Density-matrix bounds for selenoformaldehyde (H₂CSe) as the orbital space grows

The model geometry is planar C2v, with these bond lengths in Å: C–Se 1.74; each C–H 1.10. Angle: H1–C–H2 116°. H(M) is the Coulomb Hamiltonian of 10 electrons in the 5 highest filled orbitals of restricted Hartree–Fock/cc-pVDZ and the first M − 5 of their MP2 natural virtual orbitals, with 16 inner orbitals (9 a₁, 1 a₂, 3 b₁, 3 b₂) kept full. This finite model is defined by its integrals in double precision, and its lower bounds say nothing about the continuum.

Orbitals (C2v labels; main atomic weights; outer means beyond the valence shells):
1 (a₁): σ(C–Se, C–H); Se 4s 42%, C 2p 24%, H 1s 20%
2 (b₂): σ(C–H); C 2p 57%, H 1s 38%
3 (a₁): σ(C–Se); Se 4p 44%, C 2p 30%
4 (b₁): π(C–Se); Se 4p 60%, C 2p 39%
5 (b₂): Se 4p
6 (b₁): π*(C–Se); C 2p 58%, Se 4p 40%
7 (a₁): σ*(C–Se); Se 4p 43%, C 2p 28%, non-valence 10%
8 (b₂): σ*(C–H); H 1s 35%, C 2p 29%, non-valence 34%
9 (b₂): outer C p
10 (a₁): partly outer
11 (a₂): outer Se d

E(M) is its lowest singlet eigenvalue, in millihartree (mEh) from the Hartree–Fock determinant Φ, at −2438.8019 hartree. How tight are the lower bounds at M = 6, 7, 8, 9, 10 and 11, and does a bound for one space hold in the next?

Energy bounds are rounded outwards (lower ones down, upper ones up), and the tabulated MP2, CCSD and CCSD(T) energies towards E. The gaps and percentages that follow come from the printed numbers, and are rounded up where marked ≤.

⟨H⟩ is linear in the one- and two-electron density matrices (the moments), so its minimum under conditions that every state obeys is a lower bound, here certified in interval arithmetic. The minimizing moments are called the optimum. With annihilators a, occupations n = a†a and their total N, ⟨B†B⟩ ≥ 0 for any linear combination B of monomials aa (D), a†a† (Q) or a†a (G). For aaa (T1) or a†aa (T2), the three-electron terms cancel in ⟨B†B + BB†⟩ ≥ 0. The moments are spin-invariant, and obey the sum rules ⟨X(N − 10)⟩ = ⟨XS_z⟩ = 0 for X = 1 or a†a.

The MP2 occupations of orbitals 6 to 11 are 0.060, 0.030, 0.018, 0.013, 0.011, 0.010. Full CI gives the trial states Ψ, which are numerically exact.
M | determinants | totally symmetric singlet functions | distinct moments | E ≤
6 | C(6,5)² = 36 | 9 | 120 | −29.3201
7 | C(7,5)² = 441 | 60 | 209 | −51.8658
8 | C(8,5)² = 3,136 | 326 | 337 | −65.459
9 | C(9,5)² = 15,876 | 1,408 | 534 | −81.024
10 | C(10,5)² = 63,504 | 5,068 | 806 | −96.641
11 | C(11,5)² = 213,444 | 15,472 | 1,069 | −110.216

Lower bounds, each with its gap over the correlation energy −E(M) and its seconds:
M | DQ | DQG | DQG+T1 | DQG+T1+T2
6 | −29.3202 (≤ 0.00035%, 0.06) | −29.3202 (≤ 0.00035%, 0.1) | −29.3202 (≤ 0.00035%, 0.2) | −29.3202 (≤ 0.00035%, 0.6)
7 | −162.2 (213%, 0.1) | −54.18 (4.5%, 0.2) | −53.487 (3.1%, 0.4) | −51.9173 (0.099%, 1.8)
8 | −316 (383%, 0.2) | −73.58 (12%, 0.3) | −70.34 (7.5%, 0.7) | −65.714 (0.39%, 4.1)
9 | −562 (594%, 0.4) | −94.00 (16%, 0.7) | −87.12 (7.5%, 1.5) | −81.364 (0.42%, 10)
10 | −818 (746%, 0.9) | −122.0 (26%, 1.3) | −107.44 (11%, 3.0) | −97.243 (0.62%, 24)
11 | −1057 (859%, 1.2) | −144.9 (31%, 1.9) | −125.86 (14%, 5.7) | −111.061 (0.77%, 56)
At M = 6 there are only two holes, for which Q is exact.

At M = 7 (moments are uncertified), the DQG optimum violates T1, for example on orbitals 3 [σ(C–Se)], 4 [π(C–Se)], 5 [Se 4p], 6 [π*(C–Se)] and 7 [σ*(C–Se)]. Take B₁ = a₅↓a₅↑a₃↑, B₂ = a₇↑a₆↓a₄↑ and B₃ = a₇↓a₇↑a₃↑, with {B₁†, B₂} = 0 (braces are anticommutators).
rounded mean of | Ψ | DQG
{B₁†, B₁} = n₃↑n₅↑n₅↓ + (1−n₃↑)(1−n₅↑)(1−n₅↓) = 1 − n₃↑ − n₅↑ − n₅↓ + n₃↑n₅↑ + n₃↑n₅↓ + n₅↑n₅↓ | 0.9864 | 0.9860
{B₂†, B₂} = n₄↑n₆↓n₇↑ + (1−n₄↑)(1−n₆↓)(1−n₇↑) | 0.0079 | 0.0084
{B₃†, B₃} = n₃↑n₇↑n₇↓ + (1−n₃↑)(1−n₇↑)(1−n₇↓) | 0.0026 | 0.0013
{B₁†, B₃} = [n₃↑ + (1−n₃↑)]a†₅↑a†₅↓a₇↓a₇↑ = a†₅↑a†₅↓a₇↓a₇↑ | −0.0242 | −0.0304
{B₂†, B₃} = −[n₇↑ + (1−n₇↑)]a†₄↑a†₆↓a₇↓a₃↑ = −a†₄↑a†₆↓a₇↓a₃↑ | −0.0027 | −0.0035
For B = B₁ + 8B₂ + 20B₃, the last column gives ⟨B†B + BB†⟩ = 0.9860 + 64×0.0084 + 400×0.0013 − 40×0.0304 − 320×0.0035 = −0.2924, against 0.7000 in Ψ. Alone, this 3×3 block gives E ≥ −54.12, closing 2.6% of the gap.

At M = 7, the DQG optimum violates T2, for example on orbitals 3 [σ(C–Se)], 4 [π(C–Se)], 6 [π*(C–Se)] and 7 [σ*(C–Se)]. Take B₁ = a†₃↓a₄↑a₃↑ and B₂ = a†₆↓a₇↑a₃↑.
rounded mean of | Ψ | DQG
{B₁†, B₁} = n₃↑(1−n₃↓)n₄↑ + (1−n₃↑)n₃↓(1−n₄↑) = n₃↓ − n₃↑n₃↓ + n₃↑n₄↑ − n₃↓n₄↑ | 0.0057 | 0.0057
{B₂†, B₂} = n₃↑(1−n₆↓)n₇↑ + (1−n₃↑)n₆↓(1−n₇↑) | 0.0028 | 0.0006
{B₁†, B₂} = [n₃↑ + (1−n₃↑)]a†₄↑a†₆↓a₇↑a₃↓ = a†₄↑a†₆↓a₇↑a₃↓ | −0.0025 | −0.0036
In the last column the cross term's size exceeds the Cauchy–Schwarz limit √(0.0057×0.0006) = 0.0018. For B = B₁ + 2B₂, ⟨B†B + BB†⟩ = 0.0057 + 4×0.0006 − 4×0.0036 = −0.0063, against 0.0069 in Ψ. Alone, this 2×2 block gives E ≥ −54.12, closing 2.6% of the gap.

At M = 8, the DQG optimum violates T1, for example on orbitals 3 [σ(C–Se)], 4 [π(C–Se)], 7 [σ*(C–Se)] and 8 [σ*(C–H)]. Take B₁ = a₈↓a₈↑a₇↑, B₂ = a₇↑a₄↓a₄↑ and B₃ = a₇↑a₃↓a₃↑.
rounded mean of | Ψ | DQG
{B₁†, B₁} = n₇↑n₈↑n₈↓ + (1−n₇↑)(1−n₈↑)(1−n₈↓) = 1 − n₇↑ − n₈↑ − n₈↓ + n₇↑n₈↑ + n₇↑n₈↓ + n₈↑n₈↓ | 0.9785 | 0.9837
{B₂†, B₂} = n₄↑n₄↓n₇↑ + (1−n₄↑)(1−n₄↓)(1−n₇↑) | 0.0398 | 0.0428
{B₃†, B₃} = n₃↑n₃↓n₇↑ + (1−n₃↑)(1−n₃↓)(1−n₇↑) | 0.0036 | 0.0015
{B₁†, B₂} = [n₇↑ + (1−n₇↑)]a†₈↑a†₈↓a₄↓a₄↑ = a†₈↑a†₈↓a₄↓a₄↑ | −0.0041 | 0.0030
{B₁†, B₃} = [n₇↑ + (1−n₇↑)]a†₈↑a†₈↓a₃↓a₃↑ = a†₈↑a†₈↓a₃↓a₃↑ | −0.0276 | −0.0448
{B₂†, B₃} = [n₇↑ + (1−n₇↑)]a†₄↑a†₄↓a₃↓a₃↑ = a†₄↑a†₄↓a₃↓a₃↑ | 0.0072 | 0.0091
For B = B₁ − 3B₂ + 13B₃, the last column gives ⟨B†B + BB†⟩ = 0.9837 + 9×0.0428 + 169×0.0015 − 6×0.0030 − 26×0.0448 − 78×0.0091 = −0.2702, against 0.6905 in Ψ. Alone, this 3×3 block gives E ≥ −73.41, closing 2.1% of the gap.

At M = 8, the DQG optimum violates T2, for example on orbitals 3 [σ(C–Se)], 5 [Se 4p], 7 [σ*(C–Se)] and 8 [σ*(C–H)]. Take B₁ = a†₈↓a₈↑a₃↑ and B₂ = a†₇↓a₈↑a₅↑.
rounded mean of | Ψ | DQG
{B₁†, B₁} = n₃↑n₈↑(1−n₈↓) + (1−n₃↑)(1−n₈↑)n₈↓ = n₈↓ + n₃↑n₈↑ − n₃↑n₈↓ − n₈↑n₈↓ | 0.0030 | 0.0013
{B₂†, B₂} = n₅↑(1−n₇↓)n₈↑ + (1−n₅↑)n₇↓(1−n₈↑) | 0.0032 | −0.0001
{B₁†, B₂} = −[n₈↑ + (1−n₈↑)]a†₃↑a†₇↓a₈↓a₅↑ = −a†₃↑a†₇↓a₈↓a₅↑ | −0.0012 | −0.0026
The last column's −0.0001 for B₂ is already impossible, and the cross term makes it worse. For B = B₁ + B₂, ⟨B†B + BB†⟩ = 0.0013 − 0.0001 − 2×0.0026 = −0.0040, against 0.0038 in Ψ. Alone, this 2×2 block gives E ≥ −73.23, closing 4.3% of the gap.

The best bounds enclose the fall in E at each step. The last two columns name the first trial state that lies below the smaller space's lower bound.
step | at least | at most | undercuts DQG | undercuts DQ
6 → 7 | −29.3202 − (−51.8658) = 22.5456 | −29.3201 − (−51.9173) = 22.5972 | M = 7 | M = 7
7 → 8 | −51.9173 − (−65.459) = 13.5417 | −51.8658 − (−65.714) = 13.8482 | M = 8 | none here
8 → 9 | −65.714 − (−81.024) = 15.31 | −65.459 − (−81.364) = 15.905 | M = 9 | none here
9 → 10 | −81.364 − (−96.641) = 15.277 | −81.024 − (−97.243) = 16.219 | M = 10 | none here
10 → 11 | −97.243 − (−110.216) = 12.973 | −96.641 − (−111.061) = 14.42 | none here | none here
So a bound does not carry over: the best one for M = 6, 7, 8, 9 or 10 is provably false in the next space.

Floating-point approximations, and the side of E(M) on which the bounds put them:
M | MP2 | CCSD | CCSD(T)
6 | −16.4 above | −29.3201 undecided | −29.3201 undecided
7 | −40.3 above | −51.31 above | −51.60 above
8 | −54.7 above | −64.51 above | −65.11 above
9 | −71.3 above | −79.73 above | −80.51 above
10 | −83.8 above | −95.09 above | −96.05 above
11 | −95.8 above | −108.30 above | −109.53 above
With all 30 virtual orbitals, MP2 gives −205.0.